Frustrating spins 1 on a polyhedron of 4 triangles and 4 quadrilaterals

All 8 sites have spin s = 1. H = Σ J Sᵢ·Sⱼ over 14 bonds:
J = 1 on 1–2, 1–4, 2–3, 2–8, 3–4, 4–5, 4–7, 5–6, 6–7, 6–8
J = x on 1–7, 3–5, 5–8, 7–8
As x rises from 0, bound the first point x* at which the ground state's total spin changes.

Bounds are rounded outwards (lower ones down, upper ones up), and the intercepts and slopes of the states' lines are rounded up. Percentages come from the printed bounds.

Write H = A + xB. For x ≤ 0, Lieb–Mattis applies to the sublattices {1,3,5,7,8} and {2,4,6}, of spins 5×1 = 5 and 3×1 = 3, so S = 2. Let E be the lowest energy with S = 2, and F that of the other 8 sectors. Certified diagonalization (<0.1 s) gives, at x = 0:
S | multiplets | energy ≥ | slope ⟨B⟩ ≤
0 | 91 | −9.548 | −1.020
1 | 232 | −11.159 | 1.045
2 | 280 | −12.714 | 3.666
3 | 238 | −10.635 | 3.729
4 | 154 | −7.888 | 3.795
5 | 76 | −4.460 | 3.862
The 3 sectors left out have energy ≥ −0.331.

Split B into solvable pieces, with S(…) summing spins:
  S₅·S(3,8) ≥ −1×(2 + 1) = −3; likewise S₇·S(1,8)
So B ≥ −2×3 = −6. By Weyl, F ≥ −11.159 − 6x while E's state at x = 0 gives E ≤ −12.713 + 3.666x, so x* ≥ 1.554/9.666 ≥ 0.160.

E and F are concave, so they lie above their chords and below their states' lines ⟨A⟩ + x⟨B⟩. The spin holds while one of E's lines is under F's chords, and has changed once one of F's lines is under E's chords. A coarse scan first finds the spin changed at x = 0.5, so start there.
x = 0.5: E ≥ −10.959 with line −12.587 + 3.257x, and F ≥ −11.177 (S = 1) with line −10.897 − 0.557x.
  −12.587 + 3.257x minus F's chord is −1.428 at 0 and 0.2185 at 0.5, so x* ≥ 0.5×1.428/1.6465 ≥ 0.433.
  −10.897 − 0.557x minus E's chord is 1.817 at 0 and −0.2165 at 0.5, so x* ≤ 0.5×1.817/2.0335 ≤ 0.447.
x = 0.44: E ≥ −11.1571 with line −12.6298 + 3.3472x, and F ≥ −11.1466 (S = 1) with line −10.9568 − 0.4312x.
  [0, 0.44] is safe: at worst, at 0.44, −11.157 < −11.147.
  −12.6298 + 3.3472x minus F's chord is −0.010432 at 0.44 and 0.2208 at 0.5, so x* ≥ 0.44 + 0.06×0.010432/0.231232 ≥ 0.4427.
  −10.9568 − 0.4312x minus E's chord is 0.010572 at 0.44 and −0.2134 at 0.5, so x* ≤ 0.44 + 0.06×0.010572/0.223972 ≤ 0.4429.

So 0.4427 ≤ x* ≤ 0.4429. The width is 0.045% of the lower end, and Weyl's bound reached 36% of that end. To first order in x, S = 1 would cross at (−11.159 + 12.714)/(3.666 − 1.045) ≈ 0.593. Classical spins start to cant near 0.406. Further diagonalization finds a ground state with S = 1 at x = 0.444 and 0.5; S = 0 at x = 1; S = 1 at x = 1.5, 2 and 3; S = 0 at x = 5 and 10.